Two-orbital bosons with pair exchange on the kagome lattice at filling 1/2

Each site of the infinite kagome lattice (corner-sharing triangles) holds any number of bosons a and b, with n = n_a + n_b. A site has 4 neighbours.
H = −Σ_⟨ij⟩ K_ij + Σ u_i, with K_ij = a_i†a_j + b_i†b_j + h.c. and u = 6n(n − 1) − (a†² + b†²)(a² + b²).
Bound e, the lowest energy per site at mean density ⟨n⟩ = 1/2.

Bounds and percentage ranges are rounded outwards (lower ends down, upper ends up). Gaps and other percentages come from the printed numbers.

Anderson's bound writes H as a sum of overlapping cluster Hamiltonians h, each at least its lowest level. A chemical potential handles the density: replacing u by v = u + n shifts e by 0.5. Each h conserves N = Σ n, so small N can be diagonalized (levels at or near the minimum are rounded down, to certified floors). For the tail of large N, h is bounded by a sum of one-site floors, since ±K_ij ≤ n_i + n_j, and (a†² + b†²)(a² + b²) ≤ n² gives u ≥ −6n + 5n².
A bond has h = −K₁₂ + ¼(v₁ + v₂). On |b, b⟩, |a, b⟩, |a, a⟩, |b², 0⟩, |ab, 0⟩, |a², 0⟩ (symmetrized) it is [1/2, 0, 0, −2, 0, 0; 0, 1/2, 0, 0, −2, 0; 0, 0, 1/2, 0, 0, −2; −2, 0, 0, 3, 0, −1/2; 0, −2, 0, 0, 7/2, 0; 0, 0, −2, −1/2, 0, 3]. For N = 0…2 the lowest levels are 0, −0.7501, −0.736. For whole n the floor is 1.25n² − 2.25n ≥ 1.5n − 2.5 on each end, so h ≥ 1.5N − 5, which is at least −0.5 from N = 3 on. So e ≥ −0.5 + 2 × (−0.7501) ≥ −2.001.

For the star of bonds around a site, let h be 0.54u + 0.94n at the centre, plus the mean of 0.46u + 0.85n − 2K over its 4 neighbours. For N = 0…5 the lowest levels are 0, −0.488, −0.7065, −0.706, −0.538, −0.11, and none is below 0.592 from there to N = 8. For whole n the floor is 2.7n² − 4.3n ≥ n − 2.6 on the centre and 0.575n² − 0.9775n ≥ n − 1.655 on each of 4 tips, so h ≥ N − 9.22, which is at least −0.22 from N = 9 on. The stars add up to H with u replaced by u + 1.79n, so e ≥ −0.895 − 0.7065 ≥ −1.602.

Trial states bound e from above. The best Gutzwiller product of one-site states that was found has probabilities P(0), P(1), … ≈ 0.530, 0.440, 0.029, 0.001, <0.001, … with a condensate amplitude of 0.65. From its unrounded amplitudes, on-site energy 0.2903 and hopping −1.6817 give e ≤ −1.391. Products of clusters of 2 sites, holding 1/4 of the bonds, give −1.403. Those of 3 sites, holding 1/2 of the bonds, give −1.422.

In the table, a cluster's bonds first have equal weights within a class, each with its share of its ends. Then each u, n and bond gets its own weight. The chemical potential is optimized for every entry. Sectors up to the listed N are certified one by one, on symmetric states, which hold the lowest level by Perron–Frobenius. A double star is a bond and every bond that touches it. A star's rim is the bonds among its tips. 'With all neighbours' adds every adjacent site, and all bonds among them. An asterisk means that the tail's floor is reached, so a higher N could do better. Gaps from the reweighted bounds to −1.422 are relative to T = 1.69, the size of the hopping energy in the cluster product.
clusters | sites | N ≤ | states in the largest sector | e ≥ (equal) | e ≥ (reweighted) | gap | seconds
bonds | 2 | 18 | 670 | −2.001 | −2.001 | 34% | 0.3
pairs of adjacent bonds | 3 | 5 | 136 | −1.723 | −1.722 | 18% | 0.1
triangles | 3 | 5 | 52 | −1.708 | −1.708 | 17% | 0.05
stars | 5 | 8 | 1813 | −1.604 | −1.602 | 11% | 0.5
stars with their rims | 5 | 8 | 3782 | −1.616 | −1.601 | 11% | 0.9
double stars | 7 | 10 | 185129 | −1.610* | −1.566* | 8.5% | 110
bonds with all neighbours | 7 | 10 | 185129 | −1.585 | −1.564* | 8.4% | 93

For the bonds with all neighbours, leaving the weights of n, of u or of the bonds unoptimized gives −1.572, −1.573 or −1.583. With all weights free, also making equivalent sites agree on every P(n) up to n = 4 adds nothing visible. Thus −1.564 ≤ e ≤ −1.422, and the Gutzwiller bound is too high by 1.8% to 11% of T.

With the hopping scaled by s, using reweighted stars with their rims:
s | e ≥ | Gutzwiller e ≤
1/4 | −0.340 | −0.276
1/2 | −0.731 | −0.607
3/4 | −1.155 | −0.983
5/4 | −2.060 | −1.821
3/2 | −2.529 | −2.266
2 | −3.483 | −3.184
As e is concave in s, the true hopping energy at s = 1 is at least (−3.483 + 1.422)/1 = −2.061 and at most (−1.422 + 0.34)/0.75 < −1.442.